Exact dimer ground states of a spin-1 chain with one dimer per cell

Each cell n ∈ ℤ has spins aₙ and bₙ of length 1 (ħ = 1), in that order. With Tₙ = aₙ + bₙ,

H = D + λV, D = Σₙ 0.5 Tₙ², V = Σₙ [bₙ·Tₙ₊₂ + aₙ·Tₙ₊₁ + 2 bₙ₊₁·Tₙ].

Singlets on these dimers have energy 0. Bracket the range −λ₋ ≤ λ ≤ λ₊ in which no state is lower.

Bounds are rounded outwards (lower ones down, upper ones up), but values after ≈ are rounded to the nearest. Percentages come from the printed bounds.

If C is a spin, or a sum of spins, outside a dimer of total spin T, and has length at most ℓ, then −r T²/2 ≤ C·T ≤ ℓ T²/2, with r = 1 for ℓ = ½ and ℓ + 1 otherwise, the triplet being the worst case. H ≥ 0 as long as each dimer's term in D pays for its terms in λV.

For λ > 0, the terms of V, grouped by dimer, obey (bₙ₋₂ + aₙ₋₁ + bₙ₊₁)·Tₙ + bₙ₊₁·Tₙ ≥ −(4 + 2) Tₙ²/2, so λ₊ ≥ 1/6. H is also the sum of the translates of

0.1 T₁² + 0.2 T₂² + 0.2 T₃² + λ[b₁·T₃ + 0.3 a₁·T₂ + 0.7 a₂·T₃ + 0.7 b₂·T₁ + 1.3 b₃·T₂],

which on a₁…b₃ first turns negative at |λ| = 0.1818 for total spin 0, 0.2070 for 1, 0.2860 for 2 and 0.4362 for 3 (and no sooner for any other), so λ₊ ≥ 0.181.

Any state with ⟨λV⟩ < 0 wins once |λ| > ⟨D⟩/|⟨V⟩|. Trial states that gained little or nothing are left out. As a product state that repeats every cell, couple a₁ with b₂ to a singlet, so that ⟨a₁·b₂⟩ = −2. Per cell this has ⟨D⟩ = 2 and ⟨V⟩ = −6, so λ₊ ≤ 1/3. The best state of a finite run, with singlets elsewhere, gives λ₊ ≤ 0.3097 on a₁…b₃ (total spin 0) and 0.2699 on a₁…b₄ (0). Matrix-product states of bond dimension χ give λ₊ ≤ 0.8389/3.5649 ≤ 0.2354 (χ = 8), 0.7930/3.4357 ≤ 0.2309 (χ = 16) and 0.8093/3.5359 ≤ 0.2289 (χ = 32). Sharing each term among its copies in a cluster, equally or optimally, gives these lower bounds on λ₊:

best cluster tried of each length | equal shares | optimized | short of 0.2289 by | time
b₁…b₃ | 0.166 | 0.168 | 27% | 0.06 s
a₁…b₃ | 0.180 | 0.181 | 21% | 0.1 s
b₁…b₄ | 0.173 | 0.1999 | 13% | 0.3 s
a₁…b₄ | 0.189 | 0.208 | 9.1% | 4 s

So 0.208 ≤ λ₊ ≤ 0.2289. The lower bound comes from the row a₁…b₄, and the upper from the state with χ = 32, by separate certificates that are not printed.

For λ < 0, the terms of −V, grouped by dimer, obey −(bₙ₋₂ + aₙ₋₁ + bₙ₊₁)·Tₙ − bₙ₊₁·Tₙ ≥ −(3 + 1) Tₙ²/2, so λ₋ ≥ 1/4. H is also the sum of the translates of

0.16 T₁² + 0.18 T₂² + 0.16 T₃² + λ[b₁·T₃ + 0.5 a₁·T₂ + 0.5 a₂·T₃ + 1.06 b₂·T₁ + 0.94 b₃·T₂],

which on a₁…b₃ first turns negative at |λ| = 0.3380 for total spin 1, 0.3392 for 2, 0.3537 for 3 and 0.3721 for 4 (and no sooner for any other), so λ₋ ≥ 0.338.

As a product state that repeats every cell, point a₁, b₁ up. Per cell this has ⟨D⟩ = 3 and ⟨V⟩ = 8, so λ₋ ≤ 3/8 ≈ 0.3750. The shares printed above for a₁…b₃ are rounded, so its optimized bound below is higher. Clusters give these lower bounds on λ₋:

best cluster tried of each length | equal shares | optimized | short of 0.375 by | time
b₁…b₃ | 0.262 | 0.262 | 30% | 0.05 s
a₁…b₃ | 0.326 | 0.339 | 9.6% | 0.1 s
a₁…a₄ | 0.326 | 0.339 | 9.6% | 0.2 s
a₁…b₄ | 0.309 | 0.352 | 6.1% | 4 s

So 0.352 ≤ λ₋ ≤ 0.375. The lower bound comes from the row a₁…b₄, by a separate certificate that is not printed.